The saturation field of a Heisenberg magnet on an infinite two-leg ladder

Site i has spin sᵢ and spin vector Sᵢ (ħ = 1). H is the sum of h over all shifts of the site numbers by multiples of 2. When −BΣᵢ Sᵢᶻ is added, the fully polarized state is a ground state exactly when B ≥ B*. Enclose B* for
  (a) h = S₁·S₂ + S₁·S₃ + S₂·S₄, with all spins 1
  (b) h = 4S₁·S₂ + 3S₁·S₃ + 3S₂·S₄, with all spins 1/2
  (c) h = S₁·S₂ + S₁·S₃ + S₂·S₄, with all spins 3/2
  (d) h = 2S₁·S₂ + 3S₁·S₃ + 3S₂·S₄, with all spins 1/2

(a) Put nᵢ = sᵢ − Sᵢᶻ ≥ 0 and let J be the couplings. Counted from the polarized state, the energy is Σ Jnᵢnⱼ + Σ (B − Σⱼ Jsⱼ)nᵢ plus the transverse exchange. With |A|² = A†A, that exchange is the cross part of W/2, where
  W = |S₁⁺ + S₂⁺|² + |S₁⁺ + S₃⁺|² + |S₂⁺ + S₄⁺|² + translates.
The rest of W is Σ κᵢSᵢ⁻Sᵢ⁺, and Sᵢ⁻Sᵢ⁺ = nᵢ(2sᵢ + 1 − nᵢ) ≤ 2sᵢnᵢ. Both W and Σ Jnᵢnⱼ are nonnegative and can be dropped. So no number of flips lowers the energy once B ≥ Σⱼ Jsⱼ + κᵢsᵢ at every site:
site | Σⱼ Jsⱼ | κᵢ | field
1 | 3 | 1 + 1 + 1 = 3 | 6
2 | 3 | 1 + 1 + 1 = 3 | 6
So B* ≤ 6.

One magnon, made by Σ uᵢSᵢ⁻, lowers the energy if B < Σ Jsᵢsⱼ(uᵢ − uⱼ)²/Σ sᵢuᵢ². With u = (1, −1), changing sign from cell to cell,
  B* ≥ [3·2²]/[2·1²] = 6. The bounds meet, so B* = 6.

(b) Now
  W = 4|S₁⁺ + S₂⁺|² + 3|S₁⁺ + S₃⁺|² + 3|S₂⁺ + S₄⁺|² + translates.
It is enough that B reach these fields:
site | Σⱼ Jsⱼ | κᵢ | field
1 | 5 | 4 + 3 + 3 = 10 | 10
2 | 5 | 4 + 3 + 3 = 10 | 10
So B* ≤ 10.

With u = (1, −1), changing sign from cell to cell,
  B* ≥ [(5/2)·2²]/[1²] = 10. The bounds meet, so B* = 10.

(c) Now
  W = |S₁⁺ + S₂⁺|² + |S₁⁺ + S₃⁺|² + |S₂⁺ + S₄⁺|² + translates.
It is enough that B reach these fields:
site | Σⱼ Jsⱼ | κᵢ | field
1 | 9/2 | 1 + 1 + 1 = 3 | 9
2 | 9/2 | 1 + 1 + 1 = 3 | 9
So B* ≤ 9.

With u = (1, −1), changing sign from cell to cell,
  B* ≥ [(27/4)·2²]/[3·1²] = 9. The bounds meet, so B* = 9.

(d) Now
  W = 2|S₁⁺ + S₂⁺|² + 3|S₁⁺ + S₃⁺|² + 3|S₂⁺ + S₄⁺|² + translates.
It is enough that B reach these fields:
site | Σⱼ Jsⱼ | κᵢ | field
1 | 4 | 2 + 3 + 3 = 8 | 8
2 | 4 | 2 + 3 + 3 = 8 | 8
So B* ≤ 8.

With u = (1, −1), changing sign from cell to cell,
  B* ≥ [2·2²]/[1²] = 8. The bounds meet, so B* = 8.